Blume–Capel model on the centred square lattice, with J₁, J₂, h and D

The infinite centred square lattice consists of the integer points (x, y), of type A where x + y is even and B where it is odd, with metric R² = x² + y². Each site has a spin S = 0 or ±1, and H = Σ J SᵢSⱼ + Σ D Sᵢ² − Σ h Sᵢ, counting each pair once, with couplings labelled by symmetry class.

class | R² | example | pairs per site
1 | 1 | (0,0) to (1,0), A–B | 2
2 | 2 | (0,0) to (1,1), A–A | 1

Bound the ground-state energy per site, E₀, for (J₁, J₂, h, D) = (6, 6, 1, 7), (3, 3, 10, 4), (3, 1, 2, 1) and (−4, 4, 3, 6).

With spatial averages M = ⟨S⟩, Q = ⟨S²⟩ and C = ⟨SᵢSⱼ⟩, the energy per site is E = 2J₁C₁ + J₂C₂ − (1/2)hM_A − (1/2)hM_B + (1/2)DQ_A + (1/2)DQ_B. An inequality that holds in every state of a small cluster can be averaged over all the cluster's symmetry images. That makes it a linear constraint on these moments in any configuration, periodic or not. Below, a, b, c, … are the values on a cluster's sites, in order, and brackets give the classes of their pairs. Each step adds a constraint that the last optimum violates, and minimizes E again. The steps were picked from a wider search, with the final certificate known.

For (6, 6, 1, 7), E = −(1/2)M_A − (1/2)M_B + (7/2)Q_A + (7/2)Q_B + 12C₁ + 6C₂. Term by term, E ≥ −19 at the moments (M_A, M_B, Q_A, Q_B, C₁, C₂) = (1, 1, 0, 0, −1, −1).
On the site a (1,0) [type B], the integer N = a has ⟨N⟩ = M_B and ⟨N²⟩ = Q_B, so N(N−1) ≥ 0 gives L₁ = −M_B + Q_B ≥ 0. It was −1 at the last optimum; now linear programming gives E ≥ −37/2 at (1, 0, 0, 0, −1, −1).
On (0,0) [type A], (a)(a−1) ≥ 0 gives L₂ = −M_A + Q_A ≥ 0. It was −1; now E ≥ −18 at (0, 0, 0, 0, −1, −1).
On (0,0), (1,0) [types AB; in class 1], (a+b)(a+b+1) ≥ 0 gives L₃ = M_A + M_B + Q_A + Q_B + 2C₁ ≥ 0. It was −2; now E ≥ −15 at (1, 0, 1, 0, −1, −1).
On the sites of L₃, (a+b)(a+b−1) ≥ 0 gives L₄ = −M_A − M_B + Q_A + Q_B + 2C₁ ≥ 0. It was −2; now E ≥ −11 at (1, −1, 1, 1, −1, −1).
On the right triangle a (0,0), b (1,0), c (1,1) [types ABA; ab, bc in class 1; ac in 2], (a+b+c)(a+b+c−1) ≥ 0 gives L₅ = −2M_A − M_B + 2Q_A + Q_B + 4C₁ + 2C₂ ≥ 0. It was −4; now E ≥ −20/3 at (−1, 1/3, 1, 1, −2/3, −1).
On the sites of L₅, (a+b+c)(a+b+c+1) ≥ 0 gives L₆ = 2M_A + M_B + 2Q_A + Q_B + 4C₁ + 2C₂ ≥ 0. It was −10/3; now E ≥ −5/2 at (0, 0, 1, 0, −1/2, 0).
The certificate is E + 5/2 = (1/4)L₁ + (13/8)L₅ + (11/8)L₆ + (5/2)(1 − Q_A) + (1/4)Q_B, in which no term is negative. From above, a search of periodic cells suggests S = −1 at (0,0); S = +1 at (1,1); otherwise S = 0, with periods (2,0), (0,2) (4-site √2×√2 cell). Per cell SᵢSⱼ sums to 0 over 8 and −4 over 4 pairs, and the moments are (0, 0, 1, 0, 0, −1), so E₀ = −5/2.
Relative to the ordering energy (a uniformly random configuration’s energy minus this one’s), 14/3 + 5/2 = 43/6, the gap went 230%, 223%, 216%, 174%, 119%, 58%, 0, and dropping one constraint reopens it to 3.5% (L₁), 67% (L₅) or 58% (L₆). The simpler choice of S = −1 on type A and S = +1 on type B has moments (−1, 1, 1, 1, −1, 1), so the certificate's nonzero terms are L₅ = 2 and Q_B = 1, and it lies (13/8)·2 + (1/4)·1 = 7/2 above the lower bound.

For (3, 3, 10, 4), E = −5M_A − 5M_B + 2Q_A + 2Q_B + 6C₁ + 3C₂. With L₁ to L₆, E ≥ −6 at (1, 1, 1, 1, 0, 0).
On the sites of L₃, (a+2b−1)(a+2b−2) ≥ 0 gives L₇ = 2 − 3M_A − 6M_B + Q_A + 4Q_B + 4C₁ ≥ 0. It was −2, but (1, 1, 1, 1, 1/2, −1) still reaches −6.
On (0,0), (1,1) [types AA; in class 2], (a+b)(a+b−1) ≥ 0 gives L₈ = −M_A + Q_A + C₂ ≥ 0. It was −1; now E ≥ −14/3 at (1/3, 1, 1, 1, 0, −2/3).
On the sites of L₃, −a − b + ab ≥ −1 in all 3² states, so L₉ = 1 − M_A − M_B + C₁ ≥ 0. It was −1/3; now E ≥ −4 at (0, 1, 1, 1, 0, −1).
The certificate is E + 4 = (5/4)L₁ + (3/4)L₅ + (1/2)L₈ + 3L₉ + (1 + C₂). Take S = −1 at (0,0); otherwise S = +1, with periods (2,0), (0,2) (4-site √2×√2 cell). Per cell SᵢSⱼ sums to 0 over 8 and −4 over 4 pairs, which matches the optimum, so E₀ = −4.
Relative to the ordering energy, 8/3 + 4 = 20/3, the gap went 30%, 30%, 10%, 0, and dropping one constraint reopens it to 4.0% (L₁), 15% (L₅), 7.5% (L₈) or 10% (L₉). For general couplings the multipliers are (h + 3D − 4J₁)/8 on L₁, (4J₁ − h + D)/8 on L₅, (h + D − 4J₁)/4 on L₈, (h − D)/2 on L₉, 0 on (1 − Q_A) and (2J₂ − D)/2 on (1 + C₂). Varying h alone, the proof holds for 8 ≤ h ≤ 16.

For (3, 1, 2, 1), E = −M_A − M_B + (1/2)Q_A + (1/2)Q_B + 6C₁ + C₂. With L₁ to L₉, E ≥ −9/2 at (0, 0, 1, 1, −1, 1/2).
On the sites of L₅, (a+2b+c)(a+2b+c+1) ≥ 0 gives L₁₀ = M_A + M_B + Q_A + 2Q_B + 4C₁ + C₂ ≥ 0. It was −1/2; now E ≥ −4 at (1, −1, 1, 1, −1, 1).
The certificate is E + 4 = 2L₉ + L₁₀ + (1/2)(1 − Q_A) + (3/2)(1 − Q_B). Take S = −1 on type A and S = +1 on type B. Per cell SᵢSⱼ sums to −4 over 4 and 2 over 2 pairs, and the moments are (−1, 1, 1, 1, −1, 1), so E₀ = −4.
Relative to the ordering energy, 2/3 + 4 = 14/3, the gap went 11%, 0, and dropping one constraint reopens it to 5.4% (L₉) or 11% (L₁₀).

For (−4, 4, 3, 6), E = −(3/2)M_A − (3/2)M_B + 3Q_A + 3Q_B − 8C₁ + 4C₂. With L₁ to L₁₀, E ≥ −21/2 at (−1, 0, 0, 0, 1, −1).
On the sites of L₃, (a−b)(a−b+1) ≥ 0 gives L₁₁ = M_A − M_B + Q_A + Q_B − 2C₁ ≥ 0. It was −3; now E ≥ −15/2 at (0, −1, 1, 0, 1, −1).
On the sites of L₃, (a−b)(a−b−1) ≥ 0 gives L₁₂ = −M_A + M_B + Q_A + Q_B − 2C₁ ≥ 0. It was −2; now E ≥ −6 at (0, 0, 1, 1, 1, −1).
On the sites of L₅, (a−2b+c)(a−2b+c+1) ≥ 0 gives L₁₃ = M_A − M_B + Q_A + 2Q_B − 4C₁ + C₂ ≥ 0. It was −2; now E ≥ −19/6 at (1, 2/3, 1, 1, 5/6, 0).
On the sites of L₈, −a − b + ab ≥ −1 in all 3² states, so L₁₄ = 1 − 2M_A + C₂ ≥ 0. It was −1; now E ≥ −7/3 at (0, −2/3, 1, 1, 2/3, −1).
On the sites of L₅, (a−b+c)(a−b+c−1) ≥ 0 gives L₁₅ = −2M_A + M_B + 2Q_A + Q_B − 4C₁ + 2C₂ ≥ 0. It was −7/3; now E ≥ −7/4 at (1/2, 1, 1/2, 1, 1/2, 0).
The certificate is E + 7/4 = (3/4)L₈ + (7/4)L₁₃ + L₁₄ + (1/4)L₁₅ + (3/4)(1 − Q_B). Take S = 0 at (0,0); otherwise S = +1, with periods (2,0), (0,2) (4-site √2×√2 cell). Per cell SᵢSⱼ sums to 4 over 8 and 0 over 4 pairs, which matches the optimum, so E₀ = −7/4.
Relative to the ordering energy, 4 + 7/4 = 23/4, the gap went 152%, 100%, 74%, 25%, 10%, 0, and dropping one constraint reopens it to 6.5% (L₈), 30% (L₁₃), 8.7% (L₁₄) or 10% (L₁₅). For general couplings the multipliers are (2h + D − J₁ − 4J₂)/4 on L₂, (4J₁ + 4J₂ − h + D)/4 on L₈, (h − J₁)/4 on L₁₃, (2h − J₁ − D)/4 on L₁₄, (−J₁ − h)/4 on L₁₅ and (h − 3J₁ − 2D)/4 on (1 − Q_B). Varying h alone, the proof holds for 3 ≤ h ≤ 4.

The searches whose results were kept took 0.2 s.